LiH³⁺ at a bond length of 1, 5fπ state: a lower bound for an excited state, by cutting at its nodes

An electron moves around two fixed nuclei on the z axis: A, of charge 3, at z = −0.5, and B, of charge 1, at z = 0.5. Its distances are a from A and b from B. In atomic units, without the constant Coulomb energy between A and B,
  H = −∇²/2 + V, with V = −3/a − 1/b.
Use the prolate spheroidal coordinates λ = a + b and μ = a − b, and let p = λ² − μ², so that λ ≥ 1, −1 ≤ μ ≤ 1 and V = 4μ/p − 8λ/p. The eigenfunctions with angular momentum 1 about the axis can be taken to be (x + iy) times a function of λ times a function of μ. E is the energy of the one with one node in λ and two nodes in μ, named here by its united-atom limit. Numerically, E ≈ −0.321822 (computed). The task is to prove E ≥ −0.3226 without a basis set.

With the factor x + iy taken out, 0.5p(H + 0.3226) acts as the sum of
  L = −(λ² − 1)∂²/∂λ² − 4λ∂/∂λ + 0.1613λ² − 4λ and
  M = −(1 − μ²)∂²/∂μ² + 4μ∂/∂μ + 2μ − 0.1613μ².
Let F be L's eigenvalue with one node, and G be M's with two nodes. If −0.3226 is replaced by a higher energy, F + G falls, because p > 0, and it vanishes at E. So the claim is that F + G ≥ 0. Numerically F ≈ −9.9165 and G ≈ 9.9581, so the two lower bounds can afford to lose 0.0416 between them.

To bound an eigenvalue with n nodes, cut the range at any n points. Vanishing there is n conditions, so by the min–max principle the eigenvalue is at least the lowest of the pieces' own lowest eigenvalues, for functions that vanish at the cuts. Nothing is lost if the cuts are at the true nodes. By Barta's inequality, a piece's lowest eigenvalue is at least the infimum of w = Lφ/φ, or Mφ/φ, for any smooth φ that is positive inside it. Take φ to be exp(−S) times a factor that vanishes at the cuts, with separate coefficients in S on each piece. Each round works on one variable, and first tries moving its cuts, if any are free to move. If there are none, or that wins back too little of the loss, it adds a term instead. The terms to try are drawn at random from a short list. They are judged by the total over the pieces, since moving the cuts can share out a gain. Optimized values are only computed. The losses come from the printed numbers, as does the final percentage, which is rounded up.

A hydrogen-like 5f orbital with this energy has its radial node at r ≈ 4.98. At that distance from the axis in the midplane, λ = √(1 + 4r²), so first cut at λ = 10.
On 1 ≤ λ ≤ 10, with φ = (10 − λ) exp(−αλ),
  w = −α²(λ² − 1) + (4α − 4)λ + 0.1613λ² − 2α(λ² − 1)/(10 − λ) + 4λ/(10 − λ).
The best choice is α ≈ 0.078, for which inf w ≈ −11.91.
On λ ≥ 10, with φ = (λ − 10) exp(−αλ),
  w = −α²(λ² − 1) + (4α − 4)λ + 0.1613λ² + 2α(λ² − 1)/(λ − 10) − 4λ/(λ − 10).
The best choice is α ≈ 0.280, for which inf w ≈ −11.66.

First cut μ at the nodes of the united atom's spherical harmonic, μ = −0.45 and 0.45. With only μ in S, some piece has no bound (computed), so include μ² too.
On −1 ≤ μ ≤ −0.45, with φ = (−0.45 − μ) exp(−αμ − βμ²),
  w = 2β(1 − μ²) + (2 − 4α)μ − (8β + 0.1613)μ² − 2α(1 − μ²)/(−0.45 − μ) − 4μ/(−0.45 − μ) − 4βμ(1 − μ²)/(−0.45 − μ) − (1 − μ²)(α + 2βμ)².
The best choice is α ≈ 1.233 and β ≈ 0.2169, for which inf w ≈ 8.31.
On −0.45 ≤ μ ≤ 0.45, with φ = (0.45 + μ)(0.45 − μ) exp(−αμ − βμ²),
  w = 2β(1 − μ²) + (2 − 4α)μ − (8β + 0.1613)μ² − (10μ² − 2)/((0.45 + μ)(0.45 − μ)) − 4αμ(1 − μ²)/((0.45 + μ)(0.45 − μ)) − 8βμ²(1 − μ²)/((0.45 + μ)(0.45 − μ)) − (1 − μ²)(α + 2βμ)².
The best choice is α ≈ 0.057 and β ≈ −0.083, for which inf w ≈ 9.68.
On 0.45 ≤ μ ≤ 1, with φ = (μ − 0.45) exp(−αμ − βμ²),
  w = 2β(1 − μ²) + (2 − 4α)μ − (8β + 0.1613)μ² + 2α(1 − μ²)/(μ − 0.45) + 4μ/(μ − 0.45) + 4βμ(1 − μ²)/(μ − 0.45) − (1 − μ²)(α + 2βμ)².
The best choice is α ≈ −1.29 and β ≈ 0.345, for which inf w ≈ 11.51.

Round 1. The bounds lose 2.0 on F and 1.6 on G, so work on F. An attempt to move the cut gains little. The piece whose bound is furthest below its own computed level is λ ≥ 10, where the best S is about 0.28λ, for which w is −9.3, −11.6, 4.9 and 105.6 at λ = 13, 17, 29 and 52. Try another term in S:
  term | inf w on each piece
  λ³ | −11.142, −11.661
  λ² | −10.872, −11.661
  ln(1 + λ) | −10.172, −9.806
  ln(λ) | −10.029, −9.687
On the unbounded piece, λ² or λ³ would send w to −∞, so neither is ever used there, and the last entry in such a row is just the old bound.
Keep ln(λ), which has the highest total, so that S = αλ + β ln(λ).

Round 2. The bounds lose 0.11 on F and 1.6 on G, so work on G. The lowest piece is −1 ≤ μ ≤ −0.45. A piece's level rises as it shrinks, so adjust the cuts numerically, towards equal bounds. Rounded, the new cuts are at μ = −0.5109 and 0.3786, and inf w on the pieces is 9.922, 9.917 and 9.921.

Round 3. The bounds lose 0.11 on F and 0.041 on G, so work on F. The lowest piece is 1 ≤ λ ≤ 10. A piece's level rises as it shrinks, so adjust the cut numerically, towards equal bounds. Rounded, the new cut is at λ = 9.904, and inf w on the pieces is −9.9241 and −9.9229.

Round 4. The bounds lose 0.0076 on F and 0.041 on G, so work on G. An attempt to move the cuts gains little. The piece whose bound is furthest below its own computed level is 0.3786 ≤ μ ≤ 1, where the best S is about −0.9413μ + 0.265μ², for which w is 15.852, 10.103, 9.922, 9.964 and 9.952 at μ = 0.41, 0.55, 0.69, 0.83 and 0.95. Try another term in S:
  term | inf w on each piece
  ln(2 + μ) | 9.959, 9.917, 9.977
  μ³ | 9.962, 9.918, 9.975
  1/(2 + μ) | 9.958, 9.917, 9.978
  μ⁴ | 9.961, 9.918, 9.971
Keep μ³, which has the highest total, so that S = αμ + βμ² + γμ³.

Round 5. The bounds lose 0.0076 on F and 0.040 on G, so work on G. The lowest piece is −0.5109 ≤ μ ≤ 0.3786. A piece's level rises as it shrinks, so adjust the cuts numerically, towards equal bounds. Rounded, the new cuts are at μ = −0.51063 and 0.37757, and inf w on the pieces is 9.9543, 9.9546 and 9.9544.

The bounds are now about −9.9241 and 9.9543, whose sum is safely positive. So it is enough to prove F ≥ −9.94 and G ≥ 9.94. On each piece, try subsets of the terms, and keep the fewest that leave room for rounding. Round their coefficients one at a time, optimizing the rest again. With these rounded coefficients, each piece's inequality is one for a polynomial on an interval, and is proved by Bernstein subdivision:
  1 ≤ λ ≤ 9.904: φ = (9.904 − λ) exp(−S) with S = 0.397λ − 1.92 ln(λ) gives w ≥ −9.94
  λ ≥ 9.904: φ = (λ − 9.904) exp(−S) with S = 0.4λ − 1.94 ln(λ) gives w ≥ −9.94
  −1 ≤ μ ≤ −0.51063: φ = (−0.51063 − μ) exp(−S) with S = 2.05μ + 0.83μ² + 0.2μ³ gives w ≥ 9.94
  −0.51063 ≤ μ ≤ 0.37757: φ = (0.37757 − μ)(0.51063 + μ) exp(−S) with S = 0.2497μ − 0.006μ² gives w ≥ 9.94
  0.37757 ≤ μ ≤ 1: φ = (μ − 0.37757) exp(−S) with S = −1.34μ + 0.75μ² − 0.2μ³ gives w ≥ 9.94
Hence F + G ≥ 0, and E ≥ −0.3226, which is within 0.25% of the computed E.